Heat-bath dynamics of a solid-on-solid interface between two walls

Each site of an infinite chain has a height from 0 to 4. There may be no step of size 3 and no step of size 4. A configuration's weight has a factor 1/3 for each step of size 1 and 1/9 for each step of size 2. At rate 1 each site is redrawn given all the others. Bound the generator's gap Δ in equilibrium.

All bounds are rounded outwards (lower ones down, upper ones up). The percentage width comes from the printed bounds, as does the factor after “at least”, which is rounded down.

Minus the generator is H = Σhᵢ, with projectors hᵢ = 1 − (conditional average over site i). In each context, with a dot for that site, the odds of 0:1:2:3:4 are
81:9:1:0:0 in 0·0
9:9:1:0:0 in 0·1 1·0
1:1:1:0:0 in 0·2 2·0
0:1:1:0:0 in 0·3 3·0
9:81:9:1:0 in 1·1
1:9:9:1:0 in 1·2 2·1
0:1:1:1:0 in 1·3 3·1
0:0:1:1:0 in 1·4 4·1
1:9:81:9:1 in 2·2
0:1:9:9:1 in 2·3 3·2
0:0:1:1:1 in 2·4 4·2
0:1:9:81:9 in 3·3
0:0:1:9:9 in 3·4 4·3
0:0:1:9:81 in 4·4
Elsewhere its value is forced.
The moves connect all fillings of 2 or more sites, so only constants are invariant.

Path coupling gives Δ ≥ κ if a one-site difference between two copies always heals faster, by κ, than it spreads. The same update rule extends to forbidden configurations, so the copies may pass through those. The difference heals at rate 1, and spreads at the total variation by which it shifts a neighbour's law. When the site beyond is 0, 1, 2, 3, 4, that is:
difference | either side | worst total
0/1 | 720/1729, 729/1900, 17/60, 1/3, 1/2 | 1
0/2 | 152/273, 17/38, 172/303, 1/2, 2/3 | 4/3
0/3 | 81/91, 35/57, 37/60, 9/10, 18/19 | 36/19
0/4 | 90/91, 18/19, 2/3, 18/19, 90/91 | 180/91
1/2 | 16/57, 2/5, 81/202, 17/60, 1/3 | 81/101
1/3 | 9/19, 17/30, 9/20, 17/30, 9/19 | 17/15
1/4 | 18/19, 9/10, 37/60, 35/57, 81/91 | 36/19
2/3 | 1/3, 17/60, 81/202, 2/5, 16/57 | 81/101
2/4 | 2/3, 1/2, 172/303, 17/38, 152/273 | 4/3
3/4 | 1/2, 1/3, 17/60, 729/1900, 720/1729 | 1
So κ = 1 − 180/91 = −89/91, which fails.

H² is H plus anticommutators, and only nearby ones can be negative. They obey {hᵢ,hⱼ} ≥ −c(hᵢ + hⱼ), with c the largest canonical correlation below 1 between the two sites, given the rest. The leading cases, one for each nonzero value:
context | joint weights | c²
0··0 | [[81,9,1,0,0], [9,9,1,0,0], [1,1,1,0,0], [0,0,0,0,0], [0,0,0,0,0]] | 0.203
0··1 | [[81,81,9,0,0], [9,81,9,1,0], [1,9,9,1,0], [0,0,0,0,0], [0,0,0,0,0]] | 0.202
0··2 | [[81,81,81,0,0], [9,81,81,9,0], [1,9,81,9,1], [0,0,0,0,0], [0,0,0,0,0]] | 0.222
0··3 | [[0,9,9,0,0], [0,9,9,9,0], [0,1,9,9,1], [0,0,0,0,0], [0,0,0,0,0]] | 1368x² − 365x + 11 = 0, x = 0.232
0··4 | [[0,0,1,0,0], [0,0,1,1,0], [0,0,1,1,1], [0,0,0,0,0], [0,0,0,0,0]] | (9x − 1)(4x − 1) = 0, x = 1/4
1··1 | [[9,9,1,0,0], [9,81,9,1,0], [1,9,9,1,0], [0,1,1,1,0], [0,0,0,0,0]] | 0.221
1··2 | [[9,9,9,0,0], [9,81,81,9,0], [1,9,81,9,1], [0,1,9,9,1], [0,0,0,0,0]] | 0.239
1··3 | [[0,9,9,0,0], [0,81,81,81,0], [0,9,81,81,9], [0,1,9,81,9], [0,0,0,0,0]] | 0.243
So c ≤ 1/2: H² ≥ (1 − 2c)H just fails.

The transfer matrix on 0, 1, 2, 3, 4 is [[9,3,1,0,0], [3,9,3,1,0], [1,3,9,3,1], [0,1,3,9,3], [0,0,1,3,9]]/9. From (9x² − 17x + 7)(729x³ − 2268x² + 2088x − 583) = 0 its top eigenvalue is 1.709, with eigenvector (1, 1.540, 1.761, 1.540, 1). Unrounded, these give P(0) = 0.1016, P(1) = 0.2408, P(2) = 0.3152, P(3) = 0.2408, P(4) = 0.1016.

Upper bounds. A test function Σₓe^(ikx)uₓ gives Δ ≤ f/S, its Dirichlet form over its variance, per site. Below, [w] is 1 where the string w occurs and 0 elsewhere. For u = [00] at k = 0, f sums probability × rate × |change|² over one direction of each move that contributes: 0(1→0)0 0.00387 × 81/91 × 4; 0(1→0)1 0.0179 × 9/19 × 1; 0(1→0)2 0.00681 × 1/3 × 1; 0(2→0)0 0.000429 × 81/91 × 4; 0(2→0)1 0.00198 × 9/19 × 1; 0(2→0)2 0.00681 × 1/3 × 1; 1(1→0)0 0.0179 × 9/19 × 1; 1(2→0)0 0.00198 × 9/19 × 1; 2(1→0)0 0.00681 × 1/3 × 1; 2(2→0)0 0.00681 × 1/3 × 1. S is the Fourier sum of the covariances at all distances, and both come from unrounded values. The best few distinct bounds from each length of string, with k the best multiple of π/2 or π/3 for each u:
u | mean | covariance at distance 0, 1, … | k | S | f | Δ ≤
height | 2.00 | 1.29, 0.970, 0.728 | 0 | 9.06 | 0.363 | 0.0401
[0] − [3] | −0.139 | 0.323, 0.181, 0.114 | 0 | 1.48 | 0.163 | 0.111
[0] − [4] | 0 | 0.203, 0.119, 0.0773 | 0 | 1.008 | 0.09600 | 0.0953
[1] − [3] | 0 | 0.482, 0.251, 0.149 | 0 | 2.00 | 0.259 | 0.130
[00] | 0.0594 | 0.0559, 0.0313, 0.0168 | 0 | 0.213 | 0.0432 | 0.203
[11] | 0.141 | 0.121, 0.0626, 0.0284 | 0 | 0.3970 | 0.1283 | 0.324
Optimizing u on 2, 3, 4 sites (14, 56, 220 parameters, 0.1 s) gives Δ ≤ 0.0397, 0.0396, 0.0396 at k = 0.

Lower bounds. Let εₘ be the least nonzero level of m consecutive terms with the worst fixed boundary. Terms more than 1 apart commute, so their products are ≥ 0, and ‖h‖ ≤ 1. Squaring the block and adding its translates, as Knabe did, then gives Δ ≥ (mεₘ − 1)/(m − 1), which no length below makes positive. Gosset and Mozgunov's weights j(m + 1 − j) on the terms give (25/21)(ε₄ − 1/5) at m = 4. A semidefinite program also finds a γ for which H² − γH splits into positive m-term pieces and positive distant products, so Δ ≥ γ.
m | largest matrix | εₘ ≥ | that boundary | Gosset–Mozgunov | unknowns in the program | γ | seconds
2 | 19 | 1/2 | 0…4 | none | 86 | 0.00792 | 0.2
3 | 75 | 0.3012 | 2…2 | 1/600 | 1719 | 0.0198 | 3
4 | 295 | 0.2066 | 2…2 | 0.00785 | – | not run | 0.6

So 0.0198 ≤ Δ ≤ 0.0396, a width of 50% of the upper bound. The level ε₄ exceeds Δ by a factor of at least 5.2.